Weighted cluster bounds for the spinless t–V model on a two-dimensional net with hexagons, 8-rings and five sites per cell at n = 1/2

Spinless fermions move on an infinite two-dimensional lattice with sites A, B, C, D and E in each cell. Each cell's bonds, with the far end's cell offset in brackets, are of four types:
  α: A–C, B–D
  β: A–E, E–B(1,0)
  γ: D–E, E–C(1,0)
  δ: A–B(0,1)
Coordination numbers are 3 for A and B, 2 for C and D, and 4 for E.

  H = Σ_bonds [−t T_ij + V q_i q_j],

with T_ij = c†_i c_j + h.c. and q_i = n_i − ½. Here t = 1 and V = 1.5. There are n = 1/2 fermions per site, or 5/2 per cell, and e is the ground-state energy per site. How well do clusters of 2 to 14 sites bound e from below?

Bounds are rounded outwards (lower ones down, upper ones up). Unless stated otherwise, gaps and percentages come from the printed numbers.

Single bonds. First write H as a sum of two-site operators h.
  α, 2 per cell (1 = A, 2 = C): h = −T_12 + 1.5 q_1 q_2. With N = 0 to 2 fermions the lowest levels are 0.375, −1.375 and 0.375.
  β, 2 per cell (1 = A, 2 = E): the same h as α.
  γ, 2 per cell (1 = D, 2 = E): the same h as α.
  δ, 1 per cell (1 = A, 2 = B): the same h as α.
The minima add, so e ≥ [2 × (−1.375) + 2 × (−1.375) + 2 × (−1.375) − 1.375]/5 = −1.9250.

Upper bounds come from trial states. Uncorrelated sites, filled at random, have energy 0. A Hartree–Fock state in a doubled cell (densities that differ by up to 0.57 on equivalent sites) gives e ≤ −0.9119. Separate strips holding 13/14 of the bonds, in matrix-product states of bond dimension 50, give e ≤ −0.8991. A gap is the distance from a lower bound to −0.9119, relative to the energy 0.9119 gained over the uncorrelated sites.

Anderson's clusters. Averaging a ground state over the lattice's symmetries keeps its energy and gives equivalent terms equal means. The equivalent sites are A ~ B and C ~ D. So if a cluster operator h has the same total coefficient, for each type of term, as one cell of H, then 5e = ⟨h⟩, which is at least the lowest level λ of h over all sectors of particle number. Particle–hole symmetry makes a chemical potential unnecessary. A cluster's means refer to the lowest state of h, or to a mixture if there are several. Several clusters (I, II, …) may share h, and then their λ add. In equal sharing, each of them counts once for every symmetric copy that it has per cell. The table gives the lower bound on e when each total is shared equally, and when the shares are optimized. Sites are named by position, so B10 is site B of cell (1,0).
row | sites | shape | bonds | largest sector | equal weights | optimized | gap | seconds
(a) | A00 D00 E00; A00 C00 B01 | path; path | 1β 1γ; 1α 1δ | 3 | −1.3287 | −1.3287 | 46% | <0.1
(b) | B00 D00 E00; A00 E00 B01 | path; path | 1α 1γ; 1β 1δ | 3 | −1.3287 | −1.3287 | 46% | <0.1
(c) | A00 C00 D00 E00; A00 C00 E00 B01 | path; star | 1α 1β 1γ; 1α 1β 1δ | 6 | −1.3050 | −1.2384 | 36% | <0.1
(d) | A00 C00 E00 B01; A00 B01 D01 E01 | star; path | 1α 1β 1δ; 1α 1γ 1δ | 6 | −1.3312 | −1.2384 | 36% | <0.1
(e) | A00 C00 D00 E00 B01 | tree | 1α 1β 1γ 1δ | 10 | −1.2274 | −1.2274 | 35% | <0.1
(f) | E01 A10 B11 D11 E11 | tree | 1α 1β 1γ 1δ | 10 | −1.2274 | −1.2274 | 35% | <0.1
(g) | A00 C00 D00 E00 B01 C10 | tree | 1α 1β 2γ 1δ | 20 | −1.0716 | −1.0716 | 18% | <0.1
(h) | E01 A10 C10 B11 D11 E11 | tree | 2α 1β 1γ 1δ | 20 | −1.4219 | −1.2274 | 35% | <0.1
(i) | E01 A10 A11 B11 C11 D11 E11 | 6-ring, one dangling site | 2α 2β 2γ 1δ | 35 | −1.1149 | −1.0965 | 20% | <0.1
(j) | E00 E01 A10 C10 E10 B11 D11 | tree | 2α 2β 1γ 1δ | 35 | −1.2558 | −1.2247 | 34% | <0.1
(k) | D01 E01 A10 A11 B11 C11 D11 E11 | 6-ring, two dangling sites | 2α 2β 3γ 1δ | 70 | −1.1098 | −1.0452 | 15% | 0.2
(l) | E01 A10 A11 B11 C11 D11 E11 B12 | 6-ring, two dangling sites | 2α 2β 2γ 2δ | 70 | −1.0965 | −1.0965 | 20% | <0.1
(m) | A01 D01 E01 A10 A11 B11 C11 D11 E11 | 6-ring, three dangling sites | 2α 3β 3γ 1δ | 126 | −1.0980 | −1.0136 | 11% | 0.3
(n) | A01 C01 D01 E01 A10 A11 B11 C11 D11 E11 | 6-ring, four dangling sites | 3α 3β 3γ 1δ | 252 | −1.1415 | −1.0136 | 11% | 0.7
(o) | A01 D01 E01 A10 A11 B11 C11 D11 E11 B12 | 6-ring, four dangling sites | 2α 3β 3γ 2δ | 252 | −1.0237 | −0.9846 | 8.0% | 0.6
(p) | A00 D00 E00 B01 D01 E01 A10 B10 C10 D10 E10 B11 | 6-ring, 8-ring, one dangling site | 3α 4β 4γ 2δ | 924 | −1.0564 | −0.9864 | 8.2% | 2
(q) | A01 D01 E01 A10 A11 B11 C11 D11 E11 B12 B21 C21 | 6-ring, six dangling sites | 2α 4β 4γ 2δ | 924 | −1.0279 | −0.9773 | 7.2% | 0.7
(r) | E01 A10 E10 A11 B11 C11 D11 E11 A20 B20 C20 D20 E20 B21 | two 6-rings, 8-ring | 4α 6β 4γ 2δ | 3432 | −1.0616 | −1.0347 | 13% | 4
(s) | A01 B01 D01 E01 A10 A11 B11 C11 D11 E11 B12 A21 B21 C21 | 6-ring, eight dangling sites | 4α 4β 4γ 2δ | 3432 | −1.0597 | −0.9737 | 6.8% | 4
With equal weights (d), (h), (i), (j), (k), (l), (m), (n), (p), (q), (r) and (s) each lose to some smaller cluster. Optimized, (m) with 9 sites beats every equal-weight row. At equal size, optimized (q) beats (p) and (s) beats (r) despite having fewer bonds.

Number the sites as listed, from 1. Row (c) has bonds α 12, β 14, γ 34 in I and α 12, β 13, δ 14 in II. Its optimized weights round to
  h on I = −0.87 T_14 − 2 T_34 + 2.27 q_1 q_4 + 3 q_3 q_4.
  h on II = −2 T_12 − 1.13 T_13 − T_14 + 3 q_1 q_2 + 0.73 q_1 q_3 + 1.5 q_1 q_4.
With 0, 1, 2, … fermions the lowest levels are about 1.32, −2.984, −2.984, −2.984, 1.32 on I; 1.31, −3.207, −3.13, −3.207, 1.31 on II. The proved minima give e ≥ [−2.9843 − 3.2075]/5 ≥ −1.2384.

Row (h) has bonds α 23 45, β 14, γ 56, δ 24. Its optimized weights round to
  h = −2 T_45 − 2 T_14 − 2 T_56 − T_24 + 3 q_4 q_5 + 3 q_1 q_4 + 3 q_5 q_6 + 1.5 q_2 q_4.
The levels are about 2.62, −3.72, −6.137, −6.137, −6.137, −3.72, 2.62. The proved minimum gives e ≥ −6.1368/5 ≥ −1.2274.

Row (m) has bonds α 57 68, β 13 36 59, γ 23 37 89, δ 46. In its certificate, h is the sum over rows of the coefficient times the average of the operators.
operators | equal share | mean at equal shares (uncertified) | optimized coefficient, rounded
T_ij on α bonds, total −2:
  T_57 | 1/2 | 0.88 | −0.38
  T_68 | 1/2 | 0.44 | −1.62
T_ij on β bonds, total −2:
  T_13 | 1/3 | 0.62 | −0.5
  T_36 | 1/3 | 0.22 | −1.35
  T_59 | 1/3 | 0.34 | −0.15
T_ij on γ bonds, total −2:
  T_23 | 1/3 | 0.62 | −0.75
  T_37 | 1/3 | 0.27 | −0.95
  T_89 | 1/3 | 0.81 | −0.3
q_i q_j on α bonds, total 3:
  q_5 q_7 | 1/2 | −0.21 | 0.47
  q_6 q_8 | 1/2 | −0.10 | 2.53
q_i q_j on β bonds, total 3:
  q_1 q_3 | 1/3 | −0.14 | 0.61
  q_3 q_6 | 1/3 | −0.05 | 2.26
  q_5 q_9 | 1/3 | −0.07 | 0.13
q_i q_j on γ bonds, total 3:
  q_2 q_3 | 1/3 | −0.14 | 0.85
  q_3 q_7 | 1/3 | −0.06 | 1.71
  q_8 q_9 | 1/3 | −0.19 | 0.44
The terms that leave no choice add −T_46 + 1.5 q_4 q_6.
The levels are about 2.62, −2.43, −4.40, −4.86, −5.068, −5.068, −4.86, −4.40, −2.43, 2.62. The proved minimum gives e ≥ −5.0679/5 ≥ −1.0136. Equal weights let ⟨T_89⟩ exceed ⟨T_37⟩ by 0.54, and the optimum brings both to about 0.56.

Reweighting (m) gains 0.0844, or 45% of its gap at equal weights. By the unrounded bounds of separate runs, reweighting only T_ij gives 83% of that gain and only q_i q_j gives 59%.

The gap 0.1017 of (m) splits among the terms of H by the difference of their uncertified means:
term | coefficient per site | mean in the bound | in the best trial state | part of the gap
T_ij on α bonds | −0.4 | 0.717 | 0.620 | 0.039
T_ij on β bonds | −0.4 | 0.345 | 0.352 | −0.003
T_ij on γ bonds | −0.4 | 0.559 | 0.444 | 0.046
T_ij on δ bonds | −0.2 | 0.511 | 0.380 | 0.026
q_i q_j on α bonds | 0.6 | −0.1705 | −0.1707 | −0.0001
q_i q_j on β bonds | 0.6 | −0.079 | −0.101 | −0.013
q_i q_j on γ bonds | 0.6 | −0.130 | −0.125 | 0.003
q_i q_j on δ bonds | 0.3 | −0.119 | −0.105 | 0.004

Result: −0.9737 ≤ e ≤ −0.9119, a gap of 6.8%. The lower bound comes from row (s), by a separate certificate that is not shown.